Boundary terms in a cluster bound for the t–J model on a chain with triangles, pentagons and four sites per cell at n = 3/4

Spin-½ electrons move on an infinite one-dimensional lattice with sites A, B, C and D in each cell, and the operators c are projected so that no site is doubly occupied. Each cell's bonds, with the far end's cell offset in brackets, are of four types:
  α: A–B
  β: A–D, A–D(1)
  γ: B–C, C–B(1)
  δ: B–B(1)
Coordination numbers are 3 for A, 5 for B, and 2 for C and D.

  H = Σ_bonds [−t T_ij + J(S_i·S_j − (1/4) n_i n_j)],

with T_ij = Σ_σ (c†_iσ c_jσ + h.c.), n_i = n_i↑ + n_i↓ and S_i the spin at i. Here t = 1 and J = 2. There are n = 3/4 electrons per site, or 3 per cell, and e is the ground-state energy per site.

Take the cluster B0 C0 A1 B1 C1 D1 B2 D2, with sites numbered 1 to 8 in that order. Sites are named by position, so B1 is site B of cell 1. Which equalities between the means of equivalent operators raise its lower bound on e most, once the weights of H's own terms are optimized?

Bounds are rounded outwards (lower ones down, upper ones up). Gaps and percentages come from the printed numbers.

Averaging a ground state over the lattice's symmetries keeps its energy and gives equivalent terms equal means. So if a cluster operator h has the same total coefficient, for each type of term, as one cell of H − μ Σ n_i, then 4e − 3μ = ⟨h⟩, which is at least the lowest level λ of h over all sectors of particle number and Sᶻ. Each bound has its own best μ, and a cluster's means refer to a mixture of the lowest states of h with the right density. The cluster has the bonds α 34, β 36 38, γ 12 24 45 57, δ 14 47. Equal weights give
  h = −(T_34 + T_36 + T_38) − 0.5(T_12 + T_14 + T_24 + T_45 + T_47 + T_57) + 2(S_3·S_4 + S_3·S_6 + S_3·S_8) − 0.5(n_3 n_4 + n_3 n_6 + n_3 n_8) + (S_1·S_2 + S_1·S_4 + S_2·S_4 + S_4·S_5 + S_4·S_7 + S_5·S_7) − 0.25(n_1 n_2 + n_1 n_4 + n_2 n_4 + n_4 n_5 + n_4 n_7 + n_5 n_7) − μ[n_3 + (1/3)(n_1 + n_4 + n_7) + 0.5(n_2 + n_5 + n_6 + n_8)],
and e ≥ −1.72362 at μ ≈ −0.61. The largest sector has 560 states. Some of the means that should agree are (uncertified)
  S_1·S_2 −0.465, S_2·S_4 −0.123;
  n_1 n_2 0.619, n_2 n_4 0.591;
  n_1 0.823, n_4 0.792.
The optimized weights, at μ = −0.77, round to
  h = −T_34 − 2(T_36 + T_38)/2 − 0.04(T_12 + T_57)/2 − 1.96(T_24 + T_45)/2 − (T_14 + T_47)/2 + 2 S_3·S_4 + 4(S_3·S_6 + S_3·S_8)/2 + 0.58(S_1·S_2 + S_5·S_7)/2 + 3.42(S_2·S_4 + S_4·S_5)/2 + 2(S_1·S_4 + S_4·S_7)/2 − 0.5 n_3 n_4 − (n_3 n_6 + n_3 n_8)/2 + 0.22(n_1 n_2 + n_5 n_7)/2 − 1.22(n_2 n_4 + n_4 n_5)/2 − 0.5(n_1 n_4 + n_4 n_7)/2 + 0.77 n_3 + 0.05(n_1 + n_7)/2 + 0.72 n_4 + 0.77(n_2 + n_5)/2 + 0.77(n_6 + n_8)/2.
With 0, 1, 2, … electrons the lowest levels are about 0.00, −1.49, −2.84, −3.39, −4.10, −4.199, −4.197, −4.159, −4.196. The proved minimum gives e ≥ [−4.19852 − 0.77 × 3]/4 = −1.62713. A separate certificate, not shown, has less rounded coefficients, and its own minimum over all particle numbers gives −1.62679.

Upper bounds come from trial states. Uncorrelated sites, filled at random, have energy −27/64. A Fermi sea with one fixed spin direction on each site in a doubled cell (hardly any net spin, densities that differ by up to 0.55 on equivalent sites) gives e ≤ −1.03391. Matrix-product states of bond dimension 16, 40 and 100 give e ≤ −1.44787, −1.47860 and −1.49038. A gap is the distance from a lower bound to −1.49038, relative to the energy −27/64 + 1.49038 ≈ 1.06851 gained over the uncorrelated sites.

If operators F and G are equivalent in the lattice, a multiple of F − G may be added to h, and the best one forces ⟨F⟩ = ⟨G⟩. Below, operators are averaged over the permutations generated by (1 7)(2 5)(6 8). We write S_ij = ½ c†_i σ c_j + h.c. (σ being the Pauli matrices). For the five types of operator whose means disagree most, among simple ones on up to three orbitals, imposing just the most violated relation gives
  S_4·S_6 − S_1·S_6, with mean 0.102: e ≥ −1.61958;
  n_1 S_4·S_6 − n_4 S_1·S_6, with mean 0.092: e ≥ −1.62016;
  T_46 − T_16, with mean 0.091: e ≥ −1.62643;
  n_2 T_46 − n_2 T_16, with mean 0.085: e ≥ −1.62645;
  n_1 T_46 − n_4 T_16, with mean 0.084: e ≥ −1.62646.
Each step below makes such trials and keeps the best, reoptimizing all coefficients. An arrow is a translation, and ~ another symmetry.
step | F | G | their sites | ⟨F⟩, ⟨G⟩ before | both after | lower bound | its rise as a share of the starting gap
1 | S_4·S_6 | S_1·S_6 | B1 D1 ~ B0 D1 | 0.063, −0.039 | 0.036 | −1.61958 | 5.3%
2 | T_46 | T_16 | B1 D1 ~ B0 D1 | 0.027, −0.024 | 0.021 | −1.61935 | 0.2%
3 | S_1·S_24 | S_4·S_12 | B0 C0 B1 ~ B1 B0 C0 | −0.205, −0.211 | −0.208 | −1.61920 | 0.1%
4 | n_4 T_16 | n_1 T_46 | B1 B0 D1 ~ B0 B1 D1 | 0.021, 0.017 | 0.020 | −1.61903 | 0.1%
5 | S_1·S_46 | S_4·S_16 | B0 B1 D1 ~ B1 B0 D1 | −0.004, −0.010 | −0.007 | −1.61897 | 0.04%
6 | n_1 S_2·S_6 | n_4 S_2·S_6 | B0 C0 D1 ~ B1 C0 D1 | −0.035, −0.038 | −0.037 | −1.61885 | 0.1%
7 | S_2·S_46 | S_2·S_16 | C0 B1 D1 ~ C0 B0 D1 | 0.012, 0.001 | 0.008 | −1.61877 | 0.1%
8 | n_1 n_6 | n_4 n_6 | B0 D1 ~ B1 D1 | 0.509, 0.504 | 0.504 | −1.61867 | 0.1%

Optimizing the weights of H's terms imposes 4 relations and gives −1.62679. Whole families add to that:
family | more relations | lower bound | share of that gap closed
+ n_k S_i·S_j | 5 | −1.61922 | 5.5%
+ S_i·S_j | 1 | −1.61958 | 5.3%
+ S_k·S_ij | 5 | −1.62294 | 2.8%
+ n_k T_ij | 5 | −1.62643 | 0.3%
+ T_ij | 1 | −1.62643 | 0.3%
+ the families on up to two orbitals together | 3 | −1.61928 | 5.5%
+ the families on up to three orbitals together | 19 | −1.61849 | 6.1%
The single families' largest mismatches at the optimized weights are n_1 S_4·S_6 0.053 against n_4 S_1·S_6 −0.039; S_4·S_6 0.063 against S_1·S_6 −0.039; S_1·S_26 0.037 against S_4·S_26 −0.016; n_2 T_46 0.040 against n_2 T_16 −0.045; T_46 0.035 against T_16 −0.056.
The families n_i n_j and n_k n_i n_j, with two relations in all, gain next to nothing alone and have no row. The last row took 0.8 s from a warm start, and the eight chosen relations reach 98% of its gain over their starting point.

The gap 0.12811 of the best bound splits among the terms of H by the difference of their uncertified means:
term | coefficient per site | mean in the bound | in the best trial state | part of the gap
S_i·S_j on α bonds | 0.5 | −0.103 | −0.127 | −0.012
T_ij on β bonds | −0.5 | 0.551 | 0.321 | 0.115
n_i n_j on β bonds | −0.25 | 0.407 | 0.626 | −0.055
T_ij on γ bonds | −0.5 | 0.358 | 0.444 | −0.043
S_i·S_j on γ bonds | 1 | −0.274 | −0.187 | 0.087
n_i n_j on γ bonds | −0.25 | 0.607 | 0.434 | 0.043
S_i·S_j on δ bonds | 0.5 | −0.065 | −0.101 | −0.018
n_i n_j on δ bonds | −0.125 | 0.663 | 0.574 | 0.011
Four smaller terms, not listed, make up −0.0002.

Result: −1.61849 ≤ e ≤ −1.49038, a gap of 12%. The lower bound comes from adding the families on up to three orbitals together, by a separate certificate that is not shown. The best mean-field energy found, −1.03391, is too high by 0.45647 to 0.58458.